He⁺ in a spherical cavity with a Robin wall: Temple and Lehmann bounds

In atomic units, H = −½∇² − 2/r acts in the 3D continuum region r < 0.5, with ∂ψ/∂r = −½ψ at r = 0.5. Enclose E, the lowest level with ℓ = 0. Levels are counted within that sector.

Bounds, including intermediate ones, are rounded outwards (lower ones down, upper ones up). Gaps and percentages come from the printed numbers.

If E < ρ ≤ E₂, the second level, then (H − E)(H − ρ) ≥ 0. That gives Temple's E ≥ ⟨H⟩ − variance/(ρ − ⟨H⟩) whenever ⟨H⟩ < ρ. A polynomial with one node whose local energy Hψ/ψ is proved to exceed 29.6 shows that E₂ does too. Rounding down, take ρ = 29.

Put r = ½x and write the radial function as f(x). On 0 < x < 1,
  Hf = [−2x f″ − 4f′ − 4f]/x.
The measure is x² dx, and f needs f′(1) = −(1/4)f(1). The first three basis functions are
  f₁ = 5 − x,  Hf₁ = −16/x + 4
  f₂ = 9x − 5x²,  Hf₂ = −36/x + 24 + 20x
  f₃ = 13x² − 9x³,  Hf₃ = −156 + 164x + 36x²
i, j | ⟨fᵢ, fⱼ⟩ | ⟨fᵢ, Hfⱼ⟩ | ⟨Hfᵢ, Hfⱼ⟩
1, 1 | 181/30 | −29 | 592/3
1, 2 | 317/60 | −23 | 772/3
2, 2 | 167/35 | −41/3 | 464
1, 3 | 97/21 | −94/5 | 3212/15
2, 3 | 239/56 | −859/105 | 2104/5
3, 3 | 109/28 | −23/30 | 21208/35

Alone, f₁ has ⟨H⟩ = −870/181 ≈ −4.807 and variance 9.603. Subtracting 9.603/33.81 ≈ 0.284 gives E ≥ −5.091.
The 2×2 secular equation 881ε² − 22384ε − 133728 = 0 has roots −4.9930 and 30.401 (rounded up), so E ≤ −4.9930. Lehmann's vector, which maximizes the Temple bound, is near
  f = 7f₁ − 3f₂ = 35 − 34x + 15x²,
  Hf = −4/x − 44 − 60x,
with ⟨H⟩ = −60690/12251 ≈ −4.9538813 and variance 1.49122. Subtracting 1.49122/33.9539 ≈ 0.0439190 gives E ≥ −4.9979.
The 3×3 secular equation ε³ − 141.368ε² + 2749.95ε + 17389.2 ≈ 0 has roots −4.9953, 29.887 and 116.48 (rounded up), so E ≤ −4.9953. Lehmann's vector is near
  f = 37f₁ − 16f₂ + 2f₃ = 185 − 181x + 106x² − 18x³,
  Hf = −16/x − 548 + 8x + 72x²,
with ⟨H⟩ ≈ −4.992073 and variance 0.11822. Subtracting 0.11822/33.992 ≈ 0.003478 gives E ≥ −4.99556.

More polynomials close the gap, which is given relative to Δ = E₂ − E ≈ 34.7:
functions | Ritz upper | Temple with Ritz's vector | Lehmann lower | gap/Δ | seconds
1 | −4.80 | −5.10 | −5.10 | 0.0086 | 0.001
2 | −4.9930 | −5.0078 | −4.9978 | 1.4e-4 | 0.002
3 | −4.99534 | −4.99601 | −4.99554 | 5.8e-6 | 0.003
4 | −4.9953909 | −4.9953979 | −4.9953951 | 1.2e-7 | 0.003
6 | −4.99539123220 | −4.99539123257 | −4.99539123240 | 5.8e-12 | 0.005

At ρ = 29, raising the lower bound from −4.99554 to −4.99539123240 closes 74% of the 3-function gap.

Local-energy bounds on the same level with ∂ψ/∂r = −σψ at r = 0.5:
σ | lower | upper
0 | −6.246 | −6.245
2 | −2.001 | −1.999
20 | 6.763 | 6.764
∞ (ψ = 0) | 9.495 | 9.496
The level crosses zero between σ = 2 and 20.